Anisotropic Rabi model: bounds on ⟨a†a⟩

A doublet (σz = ±1, σ₊ = σ₋† = |↑⟩⟨↓|) couples to an untruncated oscillator a. In units of a's quantum,
H = a†a + 1.5σz + 0.4(aσ₊ + a†σ₋) + 0.2(a†σ₊ + aσ₋).
Enclose ⟨a†a⟩ in the lowest of the states that H connects to |0,↓⟩ (no quanta).

Bounds are rounded outwards (lower ones down, upper ones up), and pivots are rounded down. Widths come from the printed numbers.

aσ₊ annihilates |0,↓⟩, and a†σ₊ and a†σ₋ alternately generate |0,↓⟩, |1,↑⟩, |2,↓⟩, |3,↑⟩, |4,↓⟩, …. In this chain d(n) = ⟨n|H|n⟩ and β(n) = ⟨n−1|H|n⟩², counting sites from 0.
|2j,↓⟩: d(2j) = 2j − 1.5, β(2j) = 0.16(2j).
|2j+1,↑⟩: d(2j+1) = (2j+1) + 1.5 = 2j + 2.5, β(2j+1) = 0.04(2j+1).
Thus d = −1.5, 2.5, 0.5, 4.5, 2.5, 6.5, 4.5, 8.5, … and β = 0, 0.04, 0.32, 0.12, 0.64, 0.2, 0.96, 0.28, ….

The lowest state is a trial state for H + εa†a, whose lowest level therefore obeys E(ε) ≤ E(0) + ε⟨a†a⟩. So E(0) is needed from above, and E(±ε) from below. The state ψ = (100, −5, 1) has Σψ² = 10026 and Σdψ² = −15000 + 62.5 + 0.5 = −14937, and the links subtract 2(500√0.04 + 5√0.32) ≥ 205.6, so ⟨H⟩ ≤ (−14937 − 205.6)/10026 ≤ −1.5103. Its own value of a†a, (25 + 2)/10026 ≈ 0.00269, is no bound.

For ε = 0.05, d(2j) = 2.1j − 1.5 and d(2j+1) = 2.1j + 2.55. For any weight q > 0, a link can lower the energy by at most qψ(n)² + (β/q)ψ(n−1)², by a completed square. So H ≥ diag R, with R(n) = d(n) − q(n) − β(n+1)/q(n+1) and q(0) = 0. The weights q(2j) = 0.8(2j) and q(2j+1) = 0.8(2j+1) give
R(2j) = 2.1j − 1.5 − 0.8(2j) − 0.05 = 0.5j − 1.55,
R(2j+1) = 2.1j + 2.55 − 0.8(2j+1) − 0.2 = 0.5j + 1.55.
Beyond site 3, R(n) ≥ R(4) = −0.55 ≥ x = −1.5104, so there the pivots of H − x, eliminated inwards by p(n) = d(n) − x − β(n+1)/p(n+1), are at least q(n). From q(4) = 3.2, rounding down:
p(3): 6.1604 − 0.64/3.2 → 5.9604
p(2): 2.1104 − 0.12/5.9604 → 2.0902
p(1): 4.0604 − 0.32/2.0902 → 3.9073
p(0): 0.0104 − 0.04/3.9073 → 0.0001
All are positive, so E(0.05) ≥ −1.5104.

For ε = −0.05, d(2j) = 1.9j − 1.5 and d(2j+1) = 1.9j + 2.45. The same q gives R(2j) = 0.3j − 1.55 and R(2j+1) = 0.3j + 1.45. Beyond site 3, R(n) ≥ R(4) = −0.95 ≥ x = −1.5107, and from q(4) = 3.2:
p(3): 5.8607 − 0.64/3.2 → 5.6607
p(2): 1.9107 − 0.12/5.6607 → 1.8895
p(1): 3.9607 − 0.32/1.8895 → 3.7913
p(0): 0.0107 − 0.04/3.7913 → 0.0001
So E(−0.05) ≥ −1.5107.

Hence ⟨a†a⟩ ≥ (−1.5104 + 1.5103)/0.05 = −0.002 (which is trivial) and ⟨a†a⟩ ≤ (−1.5103 + 1.5107)/0.05 = 0.008. With more digits in the energies, and ⟨a†a⟩ ≈ 0.00313 as the scale:
last site kept | ε | lower | upper | width/⟨a†a⟩
1 | ±0.1 | −0.003 | 0.009 | 3.8
1 | ±0.01 | −0.05 | 0.06 | 35
1 | ±0.001 | −0.52 | 0.53 | 335
3 | ±0.1 | 0.00299 | 0.00328 | 0.093
3 | ±0.01 | 0.003100 | 0.003158 | 0.019
3 | ±0.001 | 0.00297 | 0.00328 | 0.099
5 | ±0.1 | 0.00299 | 0.00328 | 0.093
5 | ±0.01 | 0.003115 | 0.003143 | 0.0089
5 | ±0.001 | 0.0031273 | 0.0031302 | 9.3e-4

The curvature −E″(0) ≈ 0.0028 adds about 0.0028|ε| to the width at small ε, while errors in the energies are divided by |ε|. From the row with last site 5 and ε = ±0.001, 0.0031273 ≤ ⟨a†a⟩ ≤ 0.0031302.